A sum of squares for the Hubbard model on the complete bipartite graph of 2 + 3 sites

The operator cᵢσ removes an electron of spin σ, with nᵢσ = c†ᵢσcᵢσ and nᵢ = nᵢ↑ + nᵢ↓. Summing over both spins, over all sites and over the bonds 1–3, 1–4, 1–5, 2–3, 2–4, 2–5, H = −Σ t(c†ᵢσcⱼσ + h.c.) + Σ U nᵢ↑nᵢ↓. There are N particles. Enclose the lowest eigenvalue E₀ for
  t = 2; U = 3; N = 6

Bounds are rounded outwards (lower ones down, upper ones up). Unless stated otherwise, percentages come from the rounded numbers as printed.

The aim is to write the energy as a constant plus squares A†A, whose means cannot be negative. H is unchanged by complex conjugation, ↑ ↔ ↓ and the site permutations (3 4 5), (1 2) and (3 4). Average the ground state over the group that these generate, and write ≃ between operators that then have equal means. Then H ≃ −48c†₁↑c₃↑ + 6n₁↑n₁↓ + 9n₃↑n₃↓. Take
  A₁ = 6c₁↑ + 3c₂↑ − 4c₃↑ − 4c₄↑ − 4c₅↑ + n₂↓c₂↑
    A₁†A₁ = 36n₁↑ + 9n₂↑ + 16n₃↑ + 16n₄↑ + 16n₅↑ + 7n₂↑n₂↓ + (18c†₁↑c₂↑ − 24c†₁↑c₃↑ − 24c†₁↑c₄↑ − 24c†₁↑c₅↑ − 12c†₂↑c₃↑ − 12c†₂↑c₄↑ − 12c†₂↑c₅↑ + 16c†₃↑c₄↑ + 16c†₃↑c₅↑ + 16c†₄↑c₅↑ + 6n₂↓c†₁↑c₂↑ − 4n₂↓c†₂↑c₃↑ − 4n₂↓c†₂↑c₄↑ − 4n₂↓c†₂↑c₅↑ + h.c.) ≃ 45n₁↑ + 48n₃↑ + 36c†₁↑c₂↑ − 216c†₁↑c₃↑ + 96c†₃↑c₄↑ + 7n₁↑n₁↓ + 12n₁↑c†₁↓c₂↓ − 24n₁↑c†₁↓c₃↓
  A₂ = 9c†₁↑ + 2c†₂↑ + 4c†₃↑ + 4c†₄↑ + 4c†₅↑ − 3n₁↓c†₁↑ + 2n₂↓c†₂↑
    A₂†A₂ = 133 − 81n₁↑ − 45n₁↓ − 4n₂↑ + 12n₂↓ − 16n₃↑ − 16n₄↑ − 16n₅↑ + 45n₁↑n₁↓ − 12n₂↑n₂↓ − (18c†₁↑c₂↑ + 36c†₁↑c₃↑ + 36c†₁↑c₄↑ + 36c†₁↑c₅↑ + 8c†₂↑c₃↑ + 8c†₂↑c₄↑ + 8c†₂↑c₅↑ + 16c†₃↑c₄↑ + 16c†₃↑c₅↑ + 16c†₄↑c₅↑ − 6n₁↓c†₁↑c₂↑ − 12n₁↓c†₁↑c₃↑ − 12n₁↓c†₁↑c₄↑ − 12n₁↓c†₁↑c₅↑ + 18n₂↓c†₁↑c₂↑ + 8n₂↓c†₂↑c₃↑ + 8n₂↓c†₂↑c₄↑ + 8n₂↓c†₂↑c₅↑ − 6n₁↓n₂↓c†₁↑c₂↑ + h.c.) ≃ 133 − 118n₁↑ − 48n₃↑ − 36c†₁↑c₂↑ − 264c†₁↑c₃↑ − 96c†₃↑c₄↑ + 33n₁↑n₁↓ − 24n₁↑c†₁↓c₂↓ + 24n₁↑c†₁↓c₃↓ + 12n₁↑n₂↑c†₁↓c₂↓
  A₃ = 3c†₂↑ − n₁↓c†₁↑ − 3n₂↓c†₂↑
    A₃†A₃ = 9 + n₁↓ − 9n₂↑ − 9n₂↓ − n₁↑n₁↓ + 9n₂↑n₂↓ + (3n₁↓c†₁↑c₂↑ − 3n₁↓n₂↓c†₁↑c₂↑ + h.c.) ≃ 9 − 17n₁↑ + 8n₁↑n₁↓ + 6n₁↑c†₁↓c₂↓ − 6n₁↑n₂↑c†₁↓c₂↓
  A₄ = c†₄↑c†₄↓ (a Q condition, as squares of pairs c†c† are called)
    A₄†A₄ = 1 − n₄↑ − n₄↓ + n₄↑n₄↓ ≃ 1 − 2n₃↑ + n₃↑n₃↓
  (Σn − 6) ≃ −6 + 4n₁↑ + 6n₃↑, whose mean is 0
Let W = A₁†A₁ + A₂†A₂ + 2A₃†A₃ + 81A₄†A₄ + 27(Σn − 6), and compare it with the energy term by term:
operator | coefficient in W | in 10H
c†₁↑c₃↑ | −216 − 264 = −480 | −480
n₁↑n₁↓ | 7 + 33 + 2·8 = 56 | 60
n₃↑n₃↓ | 81 | 90
n₁↑ | 45 − 118 + 2·(−17) + 27·4 = 1 | 0
c†₁↑c₂↑ | 36 − 36 = 0 | 0
n₁↑c†₁↓c₂↓ | 12 − 24 + 2·6 = 0 | 0
n₃↑ | 48 − 48 + 81·(−2) + 27·6 = 0 | 0
c†₃↑c₄↑ | 96 − 96 = 0 | 0
n₁↑c†₁↓c₃↓ | −24 + 24 = 0 | 0
n₁↑n₂↑c†₁↓c₂↓ | 12 + 2·(−6) = 0 | 0
1 | 133 + 2·9 + 81 + 27·(−6) = 70 | 0
So 10H ≃ W − 70 − n₁↑ + 4n₁↑n₁↓ + 9n₃↑n₃↓. As ⟨W⟩ ≥ 0 and products of n's have means in [0, 1] and the other terms in [−½, ½], E₀ ≥ (−70 − 1)/10 = −71/10 = −7.1.

For an upper bound, take the product (unnormalized; a ket lists its sites' occupations 0, ↑, ↓ or 2, and its own creation operators stand in the order of those sites, ↑ before ↓):
  3|220⟩ − 5|2↑↓⟩ + 5|2↓↑⟩ + 3|202⟩ + 6|↑2↓⟩ + 6|↑↓2⟩ − 6|↓2↑⟩ − 6|↓↑2⟩ + 6|022⟩ on sites 1, 3 and 4, with ⟨c†₁↑c₃↑⟩ = ⟨c†₁↓c₃↓⟩ = ⟨c†₁↑c₄↑⟩ = ⟨c†₁↓c₄↓⟩ = 21/62, ⟨n₁↑n₁↓⟩ = 17/62, ⟨n₃↑n₃↓⟩ = ⟨n₄↑n₄↓⟩ = 117/248
  2|20⟩ + 3|↑↓⟩ − 3|↓↑⟩ + 2|02⟩ on sites 2 and 5, with ⟨c†₂↑c₅↑⟩ = ⟨c†₂↓c₅↓⟩ = 6/13, ⟨n₂↑n₂↓⟩ = ⟨n₅↑n₅↓⟩ = 2/13
The blocks are created one after another. Between two of them, hopping has mean 0, and densities are independent. This gives −16·(21/62) − 8·(6/13) = −3672/403 from the hopping and 3·(17/62) + 6·(2/13) + 6·(117/248) = 7377/1612 from the interaction. So ⟨H⟩ = −7311/1612 ≤ −4.5353.

Hence −7.1 ≤ E₀ ≤ −4.5353, a gap of 28% of the energy that the trial state gains by hopping (9.112). Numerically (uncertified) E₀ ≈ −5.3818, so the lower bound has 67% of the slack. Of the unrounded lower bound's slack in the ground state, in shares rounded to add up, the squares in turn hold 21%, 8%, 3%, 48%, and the leftover terms 20%.